# A lower bound from sets of anticommuting Pauli strings: one O–O σ bond and one lone pair of trioxidane

Trioxidane (H₂O₃, SMILES OOO, with its heavy atoms numbered from the left). Bond lengths in Å: O2–O3 1.39. We keep 4 electrons in 3 atom-centred combinations of RHF/6-31G orbitals, and freeze the other 22. They are 1 = sp(O2→O3), 2 = sp(O3→O2), 3 = p(O2). Only the Coulomb integrals (pp|qq) and the larger exchange integrals (pq|pq) are kept, and the mean field of the others is included in h.

H = Σ h_pq E_pq + ½ Σ (pq|rs) (E_pq E_rs − δ_qr E_ps), where E_pq = a†_p↑ a_q↑ + a†_p↓ a_q↓. It is defined by these rounded integrals, in units of 5 millihartree, with h_pq = h_qp and (pq|rs) = (qp|rs) = (rs|pq). Any others are zero.
h11 = −563, h22 = −412, h33 = −516, h12 = −79
(11|11) = 194, (11|22) = 99, (11|33) = 156, (22|22) = 185, (22|33) = 80, (33|33) = 164
(13|13) = 12

Proved bounds are rounded outwards, and the gaps between them come from the printed numbers. Means, estimates and other approximate numbers below are rounded one at a time, so a list of them can miss its exact total in the last digit, and one that shows as zero may just be small. The bounds and gains that are used to compare choices come from unrounded coefficients, so a proof with rounded ones can differ from them. Choices that are combined are tuned again together, so their gains do not simply add.

The aim is to bound the lowest energy E with two up and two down electrons from below, mainly by using which terms of H anticommute.

## Pauli strings

Give each spin orbital a qubit, and write a string as its 3 up qubits, a dot and its 3 down qubits. The Jordan–Wigner mapping turns an occupation into (1 − Z)/2, and a hop a†_p a_q + a†_q a_p into (XZ…ZX + YZ…ZY)/2, running from p to q. With fixed numbers of up and down electrons, exchanging X and Y in a half that has an even number of each, as all of ours do, leaves a string's mean unchanged, and so does exchanging the two halves, in a ground state that is even or odd under reversing all spins. So we may add up the coefficients of such equivalent strings, and later use whichever of them is convenient. Then E is the mean, in that ground state, of
−1026.25 + 217 ZII·III + 140.5 IZI·III + 204 IIZ·III + 49.5 ZZI·III + 72 ZIZ·III + 48.5 ZII·ZII + 49.5 ZII·IZI + 78 ZII·IIZ + 40 IZZ·III + 46.25 IZI·IZI + 40 IZI·IIZ + 41 IIZ·IIZ − 158 XXI·III + 12 XZX·XZX

Each string P has P² = 1, so 1 ± P = (1 ± P)²/2 is a square. Bounding every string by itself gives E ≥ −1026.25 − 1196.25 = −2222.5.

## A trial state

H is small enough to diagonalize numerically, so we use the ground state and its energy to choose a short trial state, allowing up to nine configurations and 36 determinants in all. For an upper bound, mix these configurations, where |↑↓2⟩ means a†_1↑ a†_2↓ a†_3↑ a†_3↓ acting on the vacuum, and so on:
φ1 = |↑↓2⟩ − |↓↑2⟩
φ2 = |202⟩
φ3 = |022⟩
The determinant |↑↓2⟩ has the energy −563 − 412 − 2·516 + 164 + 99 + 2·156 + 2·80 − 12 = −1284. By the Slater–Condon rules, the lower triangle of ⟨φi|H + 1284|φj⟩ is
φ1: 0
φ2: −158, 84
φ3: −158, 0, 97
Take ψ = 10 φ1 + 8 φ2 + 7 φ3. Then ⟨ψ|H + 1284|ψ⟩ = −37271 and ⟨ψ|ψ⟩ = 313, so E ≤ −1284 − 37271/313 ≤ −1403.07.

## Using the numbers of electrons

A term c P wastes |c| + c ⟨P⟩, which we work out, like the later slacks and sums of squares, from unrounded means. In ψ, the strings with only Z waste about 800.9, and the others waste 18.6. But the numbers of electrons are fixed, so
M↑ = 1 + ZII·III + IZI·III + IIZ·III
is zero. So we can add ½ (M B + B M) for any B, which is the product M B without the pairs of strings that anticommute. Each string in B adds its coefficient to all its products with a single Z, so it can reduce several of them at once. We can also subtract a product (1 ± P)(1 ± P′) of commuting strings, which is a square, and wastes little if one factor nearly vanishes in ψ. We let B have a constant, each single Z and each hop with a nonzero (pq|rr), and allow every product in which P and P′ are single Z, or are ZZ that share a Z. We expect good multiples to cancel the strings whose signs are wrong for ψ, and to leave large ones with the right sign, as the next step will need those. To find the multiples, we don't use ψ, but look ahead, and tune them for a high bound together with sets of anticommuting strings of any size, with a small penalty on the products. We keep those multiples throughout, though others may suit single strings or pairs better. With multiples that were tuned numerically, together with anticommuting sets, adding
M↑ (−122 − 42.5 ZII·III − 7 IZI·III − 29.5 IIZ·III − 48.5 III·ZII − 11.5 III·IZI − 29.5 III·IIZ)
and subtracting
11.5(1 + IIZ·III)(1 + III·IIZ)
leaves the constant −1238.75 and these strings.

| string | coefficient | mean in ψ |
| --- | --- | --- |
| ZII·III | 4 | −0.05 |
| ZII·IZI | −10.5 | 0.28 |
| IZZ·III | 3.5 | −0.05 |
| IZI·IZI | 34.75 | −0.28 |
| IZI·IIZ | −1 | −0.05 |
| XXI·III | −158 | 0.96 |
| XZX·XZX | 12 | 0.00 |

The product wastes about 0.0. Now the strings with only Z waste about 40.9 and the others 18.6, and bounding each by itself gives E ≥ −1238.75 − 223.75 = −1462.5.

## Pairs of anticommuting strings

Two strings anticommute when the number of places at which they have different letters, neither of them I, is odd. If all the strings in A = Σ c P anticommute with each other, their cross terms cancel and A² = Σ c². So for any r ≥ √(Σ c²), r + A ≥ (r + A)²/2r ≥ 0, and the whole set costs r in place of Σ |c|. We take r to be that root, rounded up. A small term x that joins a large term z then adds only about x²/2z. So we expect a string whose mean is small to do best with a partner that is large and already has the right sign. A large string can be divided among several sets, and it is best divided in proportion to the sizes of its partners.

Searching numerically through the ten inequivalent pairs for the best bound, and then dropping any that add little, gives these.

| set | r | slack in ψ |
| --- | --- | --- |
| 4 ZII·III − 9.6 XXI·III | 10.4 | 1.01 |
| −10.5 ZII·IZI − 25.2 XXI·III | 27.3 | 0.23 |
| 3.5 IZZ·III − 8.4 XXI·III | 9.1 | 0.88 |
| 34.75 IZI·IZI − 83.6 XXI·III | 90.54 | 0.75 |
| −IZI·IIZ − 2.4 XXI·III | 2.6 | 0.35 |
| −28.8 XXI·III + 12 XZX·XZX | 31.2 | 3.60 |

Hence E ≥ −1238.75 − 10.4 − 27.3 − 9.1 − 90.54 − 2.6 − 31.2 = −1409.89.

## Larger sets

The same square shows that the means of anticommuting strings obey the uncertainty relation Σ ⟨P⟩² ≤ 1. The bound above, with its best shares, would be reached if each string had the mean −c/r of its set, or ±1 outside any set. A larger set can help only if those means break the relation. Repeat the numerical search, with sets of any size. Its result includes four larger sets. The table has the three with the largest r, and for comparison one random set, cut to its three largest strings. The last column is what each would add alone to the pairs' bound (computed, not proved).

| source | strings | means that reach the bound | their sum of squares | the same sum in ψ | gain |
| --- | --- | --- | --- | --- | --- |
| the search | ZII·IZI, XXI·III, XZX·XZX | 0.38, 0.92, −0.38 | 1.15 | 1.00 | 2.4 |
| the search | ZII·III, XXI·III, XZX·XZX | −0.38, 0.92, −0.38 | 1.15 | 0.92 | 1.3 |
| the search | IZZ·III, XXI·III, XZX·XZX | −0.38, 0.92, −0.38 | 1.15 | 0.92 | 1.1 |
| random | IZI·IIZ, XXI·III, XZX·XZX | 0.38, 0.92, −0.38 | 1.15 | 0.92 | 0.4 |

In full, that search gives these sets.

| set | r | slack in ψ |
| --- | --- | --- |
| 34.75 IZI·IZI − 95.9 XXI·III | 102.01 | 0.43 |
| 4 ZII·III − 13.1 XXI·III + 2.5 XZX·XZX | 13.93 | 1.18 |
| −10.5 ZII·IZI − 34.3 XXI·III + 6.7 XZX·XZX | 36.5 | 0.71 |
| 3.5 IZZ·III − 11.4 XXI·III + 2.2 XZX·XZX | 12.13 | 1.04 |
| −IZI·IIZ − 3.3 XXI·III + 0.6 XZX·XZX | 3.5 | 0.38 |

Hence E ≥ −1238.75 − 102.01 − 13.93 − 36.5 − 12.13 − 3.5 = −1406.82.

## Result

So −1406.82 ≤ E ≤ −1403.07 is proved for this Hamiltonian. The window is 3.75 wide (about 19 millihartree). Diagonalizing in floating point gives E ≈ −1403.28, which isn't part of the proof.

# The same method for one O–O σ bond and one lone pair of trioxidane with its O1–O2 and O2–O3 bonds stretched to 1.55 Å

Trioxidane (H₂O₃, SMILES OOO, with its heavy atoms numbered from the left), with its O1–O2 and O2–O3 bonds stretched from 1.39 to 1.55 Å. We keep 4 electrons in 3 atom-centred combinations of RHF/6-31G orbitals, and freeze the other 22. They are 1 = sp(O2→O3), 2 = p(O3→O2), 3 = p(O2). Only the Coulomb integrals (pp|qq) and the larger exchange integrals (pq|pq) are kept, and the mean field of the others is included in h.

H = Σ h_pq E_pq + ½ Σ (pq|rs) (E_pq E_rs − δ_qr E_ps), where E_pq = a†_p↑ a_q↑ + a†_p↓ a_q↓. It is defined by these rounded integrals, in units of 5 millihartree, with h_pq = h_qp and (pq|rs) = (qp|rs) = (rs|pq). Any others are zero.
h11 = −532, h22 = −373, h33 = −502, h12 = −54
(11|11) = 180, (11|22) = 86, (11|33) = 152, (22|22) = 174, (22|33) = 72, (33|33) = 163
(13|13) = 11

The aim is to bound the lowest energy E with two up and two down electrons from below, mainly by using which terms of H anticommute.

## Pauli strings

Give each spin orbital a qubit, and write a string as its 3 up qubits, a dot and its 3 down qubits. With fixed numbers of up and down electrons, exchanging X and Y in a half that has an even number of each, as all of ours do, leaves a string's mean unchanged, and so does exchanging the two halves, in a ground state that is even or odd under reversing all spins. So we may add up the coefficients of such equivalent strings, and later use whichever of them is convenient. Then E is the mean, in that ground state, of
−973.25 + 209.5 ZII·III + 128 IZI·III + 202 IIZ·III + 43 ZZI·III + 70.5 ZIZ·III + 45 ZII·ZII + 43 ZII·IZI + 76 ZII·IIZ + 36 IZZ·III + 43.5 IZI·IZI + 36 IZI·IIZ + 40.75 IIZ·IIZ − 108 XXI·III + 11 XZX·XZX

Bounding every string by itself gives E ≥ −973.25 − 1092.25 = −2065.5.

## A trial state

H is small enough to diagonalize numerically, so we use the ground state and its energy to choose a short trial state, allowing up to nine configurations and 36 determinants in all. For an upper bound, mix these configurations, where |↑↓2⟩ means a†_1↑ a†_2↓ a†_3↑ a†_3↓ acting on the vacuum, and so on:
φ1 = |↑↓2⟩ − |↓↑2⟩
φ2 = |202⟩
φ3 = |022⟩
The determinant |↑↓2⟩ has the energy −532 − 373 − 2·502 + 163 + 86 + 2·152 + 2·72 − 11 = −1223. By the Slater–Condon rules, the lower triangle of ⟨φi|H + 1223|φj⟩ is
φ1: 0
φ2: −108, 84
φ3: −108, 0, 98
Take ψ = 10 φ1 + 7 φ2 + 6 φ3. Then ⟨ψ|H + 1223|ψ⟩ = −20436 and ⟨ψ|ψ⟩ = 285, so E ≤ −1223 − 20436/285 ≤ −1294.70.

## Using the numbers of electrons

A term c P wastes |c| + c ⟨P⟩, which we work out, like the later slacks and sums of squares, from unrounded means. In ψ, the strings with only Z waste about 750.3, and the others waste 20.5. But the numbers of electrons are fixed, so
M↑ = 1 + ZII·III + IZI·III + IIZ·III
is zero. So we can add ½ (M B + B M) for any B, which is the product M B without the pairs of strings that anticommute. With multiples that were tuned numerically, together with anticommuting sets, adding
M↑ (−121 − 40 ZII·III − 2.5 IZI·III − 30.5 IIZ·III − 45 III·ZII − 5.25 III·IZI − 31 III·IIZ)
and subtracting
0.25(1 − IZI·III)(1 − III·IZI) + 0.25(1 − IZI·III)(1 + III·IIZ) + 9.75(1 + IIZ·III)(1 + III·IIZ) + 0.25(1 + ZZI·III)(1 + ZII·IZI)
leaves the constant −1177.75 and these strings.

| string | coefficient | mean in ψ |
| --- | --- | --- |
| ZII·III | 3.5 | −0.05 |
| IIZ·III | −0.25 | −1.00 |
| ZZI·III | 0.25 | −1.00 |
| ZII·IZI | −7.5 | 0.40 |
| IZZ·III | 3 | −0.05 |
| IZI·IZI | 37.75 | −0.40 |
| XXI·III | −108 | 0.91 |
| XZX·XZX | 11 | 0.00 |

The products waste about 0.1. Now the strings with only Z waste about 33.7 and the others 20.5, and bounding each by itself gives E ≥ −1177.75 − 171.25 = −1349.

## Pairs of anticommuting strings

Searching numerically through the ten inequivalent pairs for the best bound, and then dropping any that add little, gives these.

| set | r | slack in ψ |
| --- | --- | --- |
| 3.5 ZII·III − 6 XXI·III | 6.95 | 1.32 |
| −7.5 ZII·IZI − 12.9 XXI·III | 14.93 | 0.14 |
| 3 IZZ·III − 5.2 XXI·III | 6.01 | 1.13 |
| 37.75 IZI·IZI − 65 XXI·III | 75.17 | 0.64 |
| −18.9 XXI·III + 11 XZX·XZX | 21.87 | 4.63 |

That leaves, outside any set,
−0.25 IIZ·III + 0.25 ZZI·III
whose sizes add up to 0.5, with a slack of about 0.50 in ψ.
Hence E ≥ −1177.75 − 6.95 − 14.93 − 6.01 − 75.17 − 21.87 − 0.5 = −1303.18.

## Larger sets

Repeat the numerical search, with sets of any size. Its result includes three larger sets. The table has those. The last column is what each would add alone to the pairs' bound (computed, not proved).

| source | strings | means that reach the bound | their sum of squares | the same sum in ψ | gain |
| --- | --- | --- | --- | --- | --- |
| the search | ZII·IZI, XXI·III, XZX·XZX | 0.50, 0.86, −0.50 | 1.25 | 1.00 | 2.5 |
| the search | ZII·III, XXI·III, XZX·XZX | −0.50, 0.86, −0.50 | 1.25 | 0.83 | 1.5 |
| the search | IZZ·III, XXI·III, XZX·XZX | −0.50, 0.86, −0.50 | 1.25 | 0.83 | 1.3 |

In full, that search gives these sets.

| set | r | slack in ψ |
| --- | --- | --- |
| 37.75 IZI·IZI − 73.4 XXI·III | 82.54 | 0.35 |
| 3.5 ZII·III − 8.7 XXI·III + 2.8 XZX·XZX | 9.79 | 1.69 |
| −7.5 ZII·IZI − 18.5 XXI·III + 5.8 XZX·XZX | 20.79 | 0.89 |
| 3 IZZ·III − 7.4 XXI·III + 2.4 XZX·XZX | 8.34 | 1.45 |

That leaves, outside any set,
−0.25 IIZ·III + 0.25 ZZI·III
whose sizes add up to 0.5, with a slack of about 0.50 in ψ.
Hence E ≥ −1177.75 − 82.54 − 9.79 − 20.79 − 8.34 − 0.5 = −1299.71.

## Result

So −1299.71 ≤ E ≤ −1294.70 is proved for this Hamiltonian. The window is 5.01 wide (about 25 millihartree). Diagonalizing in floating point gives E ≈ −1294.88, which isn't part of the proof.

# The same method for one O–O σ bond and one lone pair of trioxidane with its O1–O2 and O2–O3 bonds stretched to 2.50 Å

Trioxidane (H₂O₃, SMILES OOO, with its heavy atoms numbered from the left), with its O1–O2 and O2–O3 bonds stretched from 1.39 to 2.50 Å. We keep 4 electrons in 3 atom-centred combinations of RHF/6-31G orbitals, and freeze the other 22. They are 1 = p(O2→O3), 2 = p(O3→O2), 3 = p(O2). Only the Coulomb integrals (pp|qq) and the larger exchange integrals (pq|pq) are kept, and the mean field of the others is included in h.

H = Σ h_pq E_pq + ½ Σ (pq|rs) (E_pq E_rs − δ_qr E_ps), where E_pq = a†_p↑ a_q↑ + a†_p↓ a_q↓. It is defined by these rounded integrals, in units of 5 millihartree, with h_pq = h_qp and (pq|rs) = (qp|rs) = (rs|pq). Any others are zero.
h11 = −458, h22 = −260, h33 = −465, h12 = −9
(11|11) = 154, (11|22) = 49, (11|33) = 143, (22|22) = 154, (22|33) = 44, (33|33) = 163
(13|13) = 8

The aim is to bound the lowest energy E with two up and two down electrons from below, mainly by using which terms of H anticommute.

## Pauli strings

Give each spin orbital a qubit, and write a string as its 3 up qubits, a dot and its 3 down qubits. With fixed numbers of up and down electrons, exchanging X and Y in a half that has an even number of each, as all of ours do, leaves a string's mean unchanged, and so does exchanging the two halves, in a ground state that is even or odd under reversing all spins. So we may add up the coefficients of such equivalent strings, and later use whichever of them is convenient. Then E is the mean, in that ground state, of
−833.25 + 193 ZII·III + 90 IZI·III + 200.5 IIZ·III + 24.5 ZZI·III + 67.5 ZIZ·III + 38.5 ZII·ZII + 24.5 ZII·IZI + 71.5 ZII·IIZ + 22 IZZ·III + 38.5 IZI·IZI + 22 IZI·IIZ + 40.75 IIZ·IIZ − 18 XXI·III + 8 XZX·XZX

Bounding every string by itself gives E ≥ −833.25 − 859.25 = −1692.5.

## A trial state

H is small enough to diagonalize numerically, so we use the ground state and its energy to choose a short trial state, allowing up to nine configurations and 36 determinants in all. For an upper bound, mix these configurations, where |↑↓2⟩ means a†_1↑ a†_2↓ a†_3↑ a†_3↓ acting on the vacuum, and so on:
φ1 = |↑↓2⟩ − |↓↑2⟩
φ2 = |202⟩
φ3 = |022⟩
The determinant |↑↓2⟩ has the energy −458 − 260 − 2·465 + 163 + 49 + 2·143 + 2·44 − 8 = −1070. By the Slater–Condon rules, the lower triangle of ⟨φi|H + 1070|φj⟩ is
φ1: 0
φ2: −18, 97
φ3: −18, 0, 113
Take ψ = 20 φ1 + 4 φ2 + 3 φ3. Then ⟨ψ|H + 1070|ψ⟩ = −2471 and ⟨ψ|ψ⟩ = 825, so E ≤ −1070 − 2471/825 ≤ −1072.99.

## Using the numbers of electrons

A term c P wastes |c| + c ⟨P⟩, which we work out, like the later slacks and sums of squares, from unrounded means. In ψ, the strings with only Z waste about 599.6, and the others waste 19.9. But the numbers of electrons are fixed, so
M↑ = 1 + ZII·III + IZI·III + IIZ·III
is zero. So we can add ½ (M B + B M) for any B, which is the product M B without the pairs of strings that anticommute. With multiples that were tuned numerically, together with anticommuting sets, adding
M↑ (−118.75 − 35 ZII·III + 10.5 IZI·III − 32.5 IIZ·III − 38.5 III·ZII + 10.25 III·IZI − 33 III·IIZ)
and subtracting
3.5(1 − IZI·III)(1 − III·IZI) + 0.75(1 − IZI·III)(1 + III·IIZ) + 7.75(1 + IIZ·III)(1 + III·IIZ)
leaves the constant −1021 and these strings.

| string | coefficient | mean in ψ |
| --- | --- | --- |
| ZII·III | 0.75 | −0.01 |
| IZI·III | −0.25 | 0.01 |
| ZII·IZI | −3.75 | 0.94 |
| IZI·IZI | 45.25 | −0.94 |
| XXI·III | −18 | 0.34 |
| XZX·XZX | 8 | 0.00 |

The products waste about 0.2. Now the strings with only Z waste about 4.0 and the others 19.9, and bounding each by itself gives E ≥ −1021 − 76 = −1097.

## Pairs of anticommuting strings

Searching numerically through the seven inequivalent pairs for the best bound, and then dropping any that add little, gives these.

| set | r | slack in ψ |
| --- | --- | --- |
| 45.25 IZI·IZI − 18 XXI·III | 48.7 | 0.08 |
| 0.75 ZII·III + 1.3 XZX·XZX | 1.51 | 1.50 |
| −3.75 ZII·IZI + 6.7 XZX·XZX | 7.68 | 4.16 |

That leaves, outside any set,
−0.25 IZI·III
whose sizes add up to 0.25, with a slack of about 0.25 in ψ.
Hence E ≥ −1021 − 48.7 − 1.51 − 7.68 − 0.25 = −1079.14.

Repeating the numerical search, with sets of any size, and rounding the shares gives a bound of about −1078.60 (computed, not proved). That closes no more than about a tenth of the gap to the upper bound, so we keep the pairs.

## Result

So −1079.14 ≤ E ≤ −1072.99 is proved for this Hamiltonian. The window is 6.15 wide (about 31 millihartree). Diagonalizing in floating point gives E ≈ −1073.02, which isn't part of the proof.